Sharing out the kinetic energy in HeH₄⁵⁺ as an uneven chain

Nuclei 1–5, of charges 1, 1, 1, 2, 1, are fixed on the z axis at 0, 0.6, 1.8, 2.4 and 3.3. An electron in ℝ³, at distances r₁, …, r₅ from them, has H = −½Δ − 1/r₁ − 1/r₂ − 1/r₃ − 2/r₄ − 1/r₅ in atomic units. How well do fragments of fewer than 5 nuclei bound its ground energy E from below?

Bounds are rounded outwards (lower ones down, upper ones up). Gaps, and the percentages of them closed, come from the printed bounds.

The point group is C∞v, and no two sites are equivalent. The distances are
site | to 1 | to 2 | to 3 | to 4 | to 5
1 | 0 | 0.6 | 1.8 | 2.4 | 3.3
2 | 0.6 | 0 | 1.2 | 1.8 | 2.7
3 | 1.8 | 1.2 | 0 | 0.6 | 1.5
4 | 2.4 | 1.8 | 0.6 | 0 | 0.9
5 | 3.3 | 2.7 | 1.5 | 0.9 | 0

If H is an average of Hamiltonians with charges on fewer sites, E is at least the average of their ground energies, since H's ground state is a trial state for each of these fragments. Single atoms do best with charge 6 each and the weights 1/6, 1/6, 1/6, 1/3 and 1/6, which gives E ≥ −18. For more sites, a search with linear programs picks weights, and charges in steps of 0.5. Beyond pairs it skips some sets of sites, favouring the most spread out. Pairs are certified in spheroidal coordinates, larger fragments by Birman–Schwinger.

With nearest-neighbour pairs:
−½Δ − 2.5/r₁ − 2.5/r₂ (sites 0.6 apart) ≥ −7.807, weight 2/7
−½Δ − 3/r₁ − 3/r₂ ≥ −10.403, weight 2/21
−½Δ − 3/r₃ − 3/r₄ (sites 0.6 apart) ≥ −10.403, weight 1/3
−½Δ − 3.5/r₄ − 3.5/r₅ (sites 0.9 apart) ≥ −10.902, weight 2/7
The charges add up: (2/7)(2.5) + (2/21)(3) = 1 on {1}; (2/7)(2.5) + (2/21)(3) = 1 on {2}; (1/3)(3) = 1 on {3}; (1/3)(3) + (2/7)(3.5) = 2 on {4}; (2/7)(3.5) = 1 on {5}. So E ≥ −(2/7)(7.807) − (2/21)(10.403) − (1/3)(10.403) − (2/7)(10.902) ≥ −9.804.

With all pairs:
−½Δ − 3/r₁ − 3/r₄ (sites 2.4 apart) ≥ −5.794, weight 1/3
−½Δ − 3/r₂ − 3/r₄ (sites 1.8 apart) ≥ −6.334, weight 1/3
−½Δ − 3/r₃ − 3/r₅ (sites 1.5 apart) ≥ −6.806, weight 1/3
The charges add up: (1/3)(3) = 1 on {1}; (1/3)(3) = 1 on {2}; (1/3)(3) = 1 on {3}; (1/3)(3) + (1/3)(3) = 2 on {4}; (1/3)(3) = 1 on {5}. So E ≥ −(1/3)(5.794) − (1/3)(6.334) − (1/3)(6.806) ≥ −6.312.

With triples:
−½Δ − 1.5/r₁ − 1.5/r₃ − 2/r₄ (sites 1.8, 2.4, 0.6 apart) ≥ −5.119, weight 37/72
−½Δ − 1/r₁ − 2.5/r₃ − 2.5/r₅ (sites 1.8, 3.3, 1.5 apart) ≥ −5.566, weight 1/72
−½Δ − 1.5/r₁ − 2.5/r₃ − 2.5/r₅ ≥ −5.800, weight 1/36
−½Δ − 2.5/r₁ − 2/r₄ − 1.5/r₅ (sites 2.4, 3.3, 0.9 apart) ≥ −4.772, weight 5/72
−½Δ − 3/r₂ − 2.5/r₄ − 2/r₅ (sites 1.8, 2.7, 0.9 apart) ≥ −7.165, weight 1/3
−½Δ − 3/r₃ − 3/r₅ (sites 1.5 apart) ≥ −6.806, weight 1/24
The charges add up: (37/72)(1.5) + (1/72)(1) + (1/36)(1.5) + (5/72)(2.5) = 1 on {1}; (1/3)(3) = 1 on {2}; (37/72)(1.5) + (1/72)(2.5) + (1/36)(2.5) + (1/24)(3) = 1 on {3}; (37/72)(2) + (5/72)(2) + (1/3)(2.5) = 2 on {4}; (1/72)(2.5) + (1/36)(2.5) + (5/72)(1.5) + (1/3)(2) + (1/24)(3) = 1 on {5}. So E ≥ −(37/72)(5.119) − (1/72)(5.566) − (1/36)(5.800) − (5/72)(4.772) − (1/3)(7.165) − (1/24)(6.806) ≥ −5.873.

With quadruples:
−½Δ − 2.5/r₁ − 1/r₃ − 2/r₄ − 1/r₅ (sites 1.8, 2.4, 3.3, 0.6, 1.5, 0.9 apart) ≥ −5.609, weight 2/5
−½Δ − 1.5/r₂ − 1/r₃ − 2/r₄ − 1/r₅ (sites 1.2, 1.8, 2.7, 0.6, 1.5, 0.9 apart) ≥ −5.407, weight 2/5
−½Δ − 2/r₂ − 1/r₃ − 2/r₄ − 1/r₅ ≥ −5.727, weight 1/5
The charges add up: (2/5)(2.5) = 1 on {1}; (2/5)(1.5) + (1/5)(2) = 1 on {2}; (2/5)(1) + (2/5)(1) + (1/5)(1) = 1 on {3}; (2/5)(2) + (2/5)(2) + (1/5)(2) = 2 on {4}; (2/5)(1) + (2/5)(1) + (1/5)(1) = 1 on {5}. So E ≥ −(2/5)(5.609) − (2/5)(5.407) − (1/5)(5.727) ≥ −5.552.

All 5 nuclei together, with 20 Sturmian shells each, give −5.5462 ≤ E ≤ −5.5402 in 1.9 s. Gaps are measured from −5.5402.
fragments | site sets tried | lower | gap/(−E) | previous gap closed | added time
atoms | 5 | −18 | 225% | – | –
nearest-neighbour pairs | 3 | −9.804 | 77% | 66% | 0.1 s
all pairs | 10 | −6.312 | 14% | 82% | 0.3 s
triples | 7 | −5.873 | 6.0% | 57% | 4.4 s
quadruples | 4 | −5.552 | 0.21% | 96% | 18 s
About 31% of the last gap is slack in the fragments' own floors, judging by uncertified energies.

By weight, the chosen pairs are 1.90 apart, against 1.68 over all 10 pairs. Searching again without one pair takes −6.312 to −7.236 for {2,4}, −7.097 for {3,5} and −7.076 for {1,4}. The pair bound lets each fragment choose its own state, with these uncertified moments:
state | ⟨−½Δ⟩ | ⟨1/r⟩ at 1 | ⟨1/r⟩ at 2 | ⟨1/r⟩ at 3 | ⟨1/r⟩ at 4 | ⟨1/r⟩ at 5
{1,4}, charges 3, 3 | 4.30 | 1.68 | – | – | 1.68 | –
{2,4}, charges 3, 3 | 4.03 | – | 1.73 | – | 1.73 | –
{3,5}, charges 3, 3 | 3.93 | – | – | 1.79 | – | 1.79
all 5 | 2.7 | 0.450 | 0.620 | 1.67 | 2.23 | 1.01
On average they pay 4.09 of kinetic energy for 10.4 of attraction, where the real state pays 2.7 for 8.2.

The nuclei repel by at least 11.89, so the −9.804 from nearest-neighbour pairs, unlike the atoms' bound, puts this geometry above −2, the energy of He⁺ and 4 distant bare nuclei.